Width of the third band of the optical superlattice 6 cos 4x − 8 cos 6x − 5 cos 8x

An atom on the infinite line has H = −d²/dx² + V with V = 6 cos 4x − 8 cos 6x − 5 cos 8x, of period π, in recoil units. Bound the width of band 3, counting the lowest as 1.

Bounds are rounded outwards (lower ones down, upper ones up). Percentages, and bounds on the width for this V, come from the printed numbers.

V is even, so by Floquet theory gap n lies between the levels aₙ and bₙ that grow out of cos nx and sin nx. Band 3 runs from max(a₂, b₂) to min(a₃, b₃), and bounding all four as below shows that these are a₂ and a₃. Subdividing the period proves V ≥ v = −13.6, against −19 from the amplitudes alone.

a₂ is the second level among 1, cos 2x, cos 4x, …, where
V × 1 = 6 cos 4x − 8 cos 6x − 5 cos 8x
V cos 2x = 3 cos 2x − 4 cos 4x + 0.5 cos 6x − 4 cos 8x − 2.5 cos 10x
V cos 4x = 3 − 4 cos 2x − 2.5 cos 4x + 3 cos 8x − 4 cos 10x − 2.5 cos 12x
V cos 6x = −4 + 0.5 cos 2x + 3 cos 10x − 4 cos 12x − 2.5 cos 14x
V cos 8x = −2.5 − 4 cos 2x + 3 cos 4x + 3 cos 12x − 4 cos 14x − 2.5 cos 16x
Twice the mean of f(H − E)g, for f and g up to cos 8x, is the matrix

  [−2E, 0, 6, −8, −5]
  [0, 7 − E, −4, 0.5, −4]
  [6, −4, 13.5 − E, 0, 3]
  [−8, 0.5, 0, 36 − E, 0]
  [−5, −4, 3, 0, 64 − E]

At E = 5.34 its pivots in Gaussian elimination (exact in sign) are −10.7, 1.66, 1.89, 30.8 and −0.0842. As two are negative, min–max gives a₂ < 5.34. On the omitted waves H − E ≥ q² + v − E, where q ≥ 10 is the wave number. So the Schur complement is at least the matrix minus Σ uuᵀ/(q² + v − E), with u each wave's column of couplings. For the lower bound take E = 5.17:

omitted | u | denominator
cos 10x | (0, −2.5, −4, 3, 0) | 100 − 13.6 − 5.17 = 81.23
cos 12x | (0, 0, −2.5, −4, 3) | 144 − 13.6 − 5.17 = 125.23
cos 14x | (0, 0, 0, −2.5, −4) | 196 − 13.6 − 5.17 = 177.23
cos 16x | (0, 0, 0, 0, −2.5) | 256 − 13.6 − 5.17 = 237.23

The entries that change are
(2, 2): 1.83 − 6.25/81.23 ≈ 1.753
(2, 3): −4 − 10/81.23 ≈ −4.123
(2, 4): 0.5 + 7.5/81.23 ≈ 0.592
(3, 3): 8.33 − 16/81.23 − 6.25/125.23 ≈ 8.083
(3, 4): 0 + 12/81.23 − 10/125.23 ≈ 0.068
(3, 5): 3 + 7.5/125.23 ≈ 3.060
(4, 4): 30.83 − 9/81.23 − 16/125.23 − 6.25/177.23 ≈ 30.556
(4, 5): 0 + 12/125.23 − 10/177.23 ≈ 0.039
(5, 5): 58.83 − 9/125.23 − 16/177.23 − 6.25/237.23 ≈ 58.642

The pivots become −10.3, 1.75, 1.87, 31.1 and 2.58. As only one is negative, a₂ ≥ 5.17.

a₃ is the second level among cos x, cos 3x, cos 5x, …, where
V cos x = 3 cos 3x − cos 5x − 6.5 cos 7x − 2.5 cos 9x
V cos 3x = 3 cos x − 4 cos 3x − 2.5 cos 5x + 3 cos 7x − 4 cos 9x − 2.5 cos 11x
V cos 5x = −cos x − 2.5 cos 3x + 3 cos 9x − 4 cos 11x − 2.5 cos 13x
V cos 7x = −6.5 cos x + 3 cos 3x + 3 cos 11x − 4 cos 13x − 2.5 cos 15x
V cos 9x = −2.5 cos x − 4 cos 3x + 3 cos 5x + 3 cos 13x − 4 cos 15x − 2.5 cos 17x
Up to cos 9x the matrix is

  [1 − E, 3, −1, −6.5, −2.5]
  [3, 5 − E, −2.5, 3, −4]
  [−1, −2.5, 25 − E, 0, 3]
  [−6.5, 3, 0, 49 − E, 0]
  [−2.5, −4, 3, 0, 81 − E]

At E = 5.98 its pivots are −4.98, 0.827, 7.59, 49.9 and −0.307. As two are negative, a₃ < 5.98. For the lower bound take E = 5.9:

omitted | u | denominator
cos 11x | (0, −2.5, −4, 3, 0) | 121 − 13.6 − 5.9 = 101.5
cos 13x | (0, 0, −2.5, −4, 3) | 169 − 13.6 − 5.9 = 149.5
cos 15x | (0, 0, 0, −2.5, −4) | 225 − 13.6 − 5.9 = 205.5
cos 17x | (0, 0, 0, 0, −2.5) | 289 − 13.6 − 5.9 = 269.5

The entries that change are
(2, 2): −0.9 − 6.25/101.5 ≈ −0.961576
(2, 3): −2.5 − 10/101.5 ≈ −2.598522
(2, 4): 3 + 7.5/101.5 ≈ 3.073892
(3, 3): 19.1 − 16/101.5 − 6.25/149.5 ≈ 18.900559
(3, 4): 0 + 12/101.5 − 10/149.5 ≈ 0.051337
(3, 5): 3 + 7.5/149.5 ≈ 3.050167
(4, 4): 43.1 − 9/101.5 − 16/149.5 − 6.25/205.5 ≈ 42.873893
(4, 5): 0 + 12/149.5 − 10/205.5 ≈ 0.031606
(5, 5): 75.1 − 9/149.5 − 16/205.5 − 6.25/269.5 ≈ 74.938749

The pivots become −4.90, 0.875, 7.33, 50.0 and 2.12. As only one is negative, a₃ ≥ 5.9.

So 0.56 ≤ a₃ − a₂ ≤ 0.81. With other numbers of waves in each sector:

waves | a₂ | a₃ | uncertainty/width | time
2 | [2.3, 7.1] | [5.0, 6.7] | 911% | 3 ms
3 | [5.10, 5.57] | [5.85, 6.23] | 119% | 3 ms
4 | [5.11, 5.55] | [5.85, 6.23] | 115% | 2 ms
5 | [5.17, 5.34] | [5.906, 5.980] | 34% | 3 ms
6 | [5.2013, 5.2064] | [5.91546, 5.91611] | 0.81% | 3 ms
7 | [5.20184, 5.20239] | [5.91549, 5.91586] | 0.13% | 3 ms
8 | [5.20186, 5.20224] | [5.91550, 5.91572] | 0.084% | 3 ms
9 | [5.201879, 5.201922] | [5.915516, 5.915528] | 0.0077% | 3 ms
10 | [5.20188145, 5.20188204] | [5.91551643, 5.91551653] | 9.7×10⁻⁵% | 3 ms

The width therefore lies in [0.71363439, 0.71363508], about 14% of the free value 9 − 4. Against a₃ ≈ 5.91552, the upper bound from five waves, 5.97902, is 0.06350 too high and the lower one, 5.90699, is 0.00853 too low. Using the smallest denominator throughout would leave it 0.00908 too low. Aronszajn's projection of V − v on the same waves leaves it 0.00545 too low.

A band's Wannier function is centred on x = 0 if its two edges have the same parity, and on π/2 otherwise (Kohn, Zak). Certified with up to 24 waves, and rounded outwards:

band | bottom | top | centre
1 | a₀ ≥ −2.40 | b₁ ≤ −1.96 | π/2
2 | a₁ ≥ −1.65 | b₂ ≤ −1.02 | π/2
3 | a₂ ≥ 5.20 | a₃ ≤ 5.92 | 0
4 | b₃ ≥ 13.13 | a₄ ≤ 15.85 | π/2
5 | b₄ ≥ 18.88 | a₅ ≤ 24.97 | π/2

Changing one amplitude:

amplitude of cos 8x | width of band 3
5 | [0.886, 0.887]
0 | [0.868, 0.869]
−2.5 | [0.804, 0.805]
−5 | [0.713, 0.714]
−10 | [0.498, 0.499]
−15 | [0.306, 0.307]